Local-energy lower bounds in the ¹S sector of (p̄, p̄, ⁷Li)

Particles 1 and 2 are antiprotons of mass 1, and 3 is a ⁷Li nucleus of mass 6.963, idealized as nonrelativistic point charges in continuous space. With ħ, e and the antiproton's mass set to 1,
H = p₁²/2 + p₂²/2 + p₃²/13.926 − 3/r₁ − 3/r₂ + 1/r₁₂,
where r₁ and r₂ are measured from particle 3 and p₃ = −p₁ − p₂.
The ¹S sector has L = 0, even parity and symmetry in the positions of 1 and 2. Its continuum starts at E∞ = −3.93488634…, the 1s energy of (p̄, ⁷Li), whose reduced mass is about 0.8744. Bound the bottom E₁ of its spectrum from below without knowing any higher level, with gaps relative to the binding energy B = E∞ − E₁.

Bounds and the final range are rounded outwards (lower ends down, upper ends up). Gaps come from the printed numbers.

Barta's inequality. Take φ = exp(−S), which needn't be normalizable. Writing ψ = φf gives ⟨H⟩ = ∫ |φ|² Σᵢ|∇ᵢf|²/(2mᵢ) + ⟨Hφ/φ⟩, so E₁ is at least the infimum of the local energy Hφ/φ = V + Σᵢ(ΔᵢS − |∇ᵢS|²)/(2mᵢ). The poles of the potential V cancel if S's slope in each distance is exactly that pair's reduced mass times its attraction, here (6963/7963) × 3 and −0.5 × 1. That gives S₀ ≈ 2.62326r₁ + 2.62326r₂ − 0.5r₁₂ and, with θᵢ the angle at particle i,
Hφ/φ ≈ −8.120 + 1.312 cos θ₁ + 1.312 cos θ₂ − 0.988 cos θ₃.
This is least on a straight line, since a stationary triangle would need all three cosines' coefficients to share a strict sign. With particle 1, 2 or 3 in the middle it is −9.108, −9.108 or −4.508, so E₁ ≥ −9.11. Dropping the repulsion and p₃² gives −9, which is better. From above, 145 Hylleraas terms give E₁ ≤ −6.35135, which sets the scale B ≈ 2.416.

Cubic corrections. Take S = S₀ + P/(ℓ² + r₁² + r₂²) with ℓ = 1, where the cubic P leaves those slopes unchanged wherever two particles meet. Hφ/φ is concave in P, so the best P solves a convex problem. Its terms were dropped one at a time, always the one least missed on a sample of triangles. The table admits them in the reverse order, and gives the best bound so far:
term added | E₁ ≥ | gap/B
r₁₂² | −9.11 | 1.1
(r₁³ + r₂³) | −7.95 | 0.66
(r₁ + r₂)(r₁r₂ − r₁₂²) | −7.45 | 0.45
[r₁r₂(r₁ + r₂ − r₁₂) + r₁₂(r₁² + r₂²)/2] | −7.43 | 0.45
r₁₂³ | −7.119 | 0.32
(r₁² + r₂²) | −7.057 | 0.29
With all the terms, ℓ = 0.3 gives −7.316, ℓ = 0.6 gives −7.147 and ℓ = 3 gives −7.29.

Certificates. Clearing denominators turns Hφ/φ − E into a polynomial of degree 11, and its Bernstein coefficients are checked to be nonnegative on boxes of size and shape that cover all triangles, however large. With P's coefficients rounded, which can cost a little,
P = 0.5r₁₂² − 0.86(r₁³ + r₂³) proves E₁ ≥ −7.96;
P = 0.43r₁₂² − 0.45(r₁³ + r₂³) − 0.12(r₁ + r₂)(r₁r₂ − r₁₂²) proves E₁ ≥ −7.49;
P = 0.23(r₁² + r₂²) + 0.33r₁₂² − 0.73(r₁³ + r₂³) − 0.22r₁₂³ − 0.39(r₁ + r₂)(r₁r₂ − r₁₂²) + 0.46[r₁r₂(r₁ + r₂ − r₁₂) + r₁₂(r₁² + r₂²)/2] proves E₁ ≥ −7.086. On a few triangles, the local energy of S₀ compares as follows with that for the last P, whose three parts use the unrounded slopes:
r₁, r₂, r₁₂ | Hφ/φ for S₀ | S's three slopes | V | terms linear in S | quadratic term | Hφ/φ
0.3, 0.6, 0.9 | −4.51 | 2.65, 2.40, −0.00903 | −13.889 | 14.157 | −6.344 | −6.076
0.3, 1.5, 1.2 | −9.11 | 2.66, 1.85, 0.0562 | −11.17 | 11.64 | −6.66 | −6.19
0.3, 1.5, 1.8 | −4.51 | 2.71, 1.84, 0.0713 | −11.4444 | 11.7267 | −5.7598 | −5.4775
0.6, 0.9, 1.2 | −5.82 | 2.48, 2.15, 0.0835 | −7.50 | 6.85 | −6.27 | −6.92
1.2, 1.5, 0.3 | −9.11 | 2.42, 2.14, −0.331 | −1.17 | 1.81 | −6.91 | −6.27
1.8, 2.4, 3 | −6.28 | 2.33, 1.94, 0.0951 | −2.583 | 2.106 | −5.545 | −6.022

What holds the cubic bound down at ℓ = 1. The dual optimum (uncertified) is a distribution over the triangles where Hφ/φ is least, here with r₁ ≤ r₂. Each row merges nearby triangles and shows the heaviest:
weight | r₁, r₂, r₁₂
54% | 0.68, 0.68, 1.16
20% | ≈ 0, 0.587, 0.587 (flat)
16% | infinitely large, as 0.43 : 1.00 : 0.57 (flat)
10% | 0.274, 0.384, 0.110 (flat)
< 1% | all others

Higher degrees. Take S = S₀ + P/(ℓ² + r₁² + r₂²)ⁿ, with P of degree 2n + 1 and ℓ from a coarse scan:
n | coefficients | ℓ | E₁ ≥ | gap/B | seconds
1 | 6 | 1 | −7.057 | 0.29 | 0.2
2 | 23 | 0.8 | −6.461 | 0.045 | 2
3 | 55 | 0.6 | −6.3743 | 0.0095 | 8
4 | 106 | 0.6 | −6.35603 | 0.0019 | 30
So −6.35603 ≤ E₁ ≤ −6.35135. The binding energy lies between 2.41646 and 2.42115.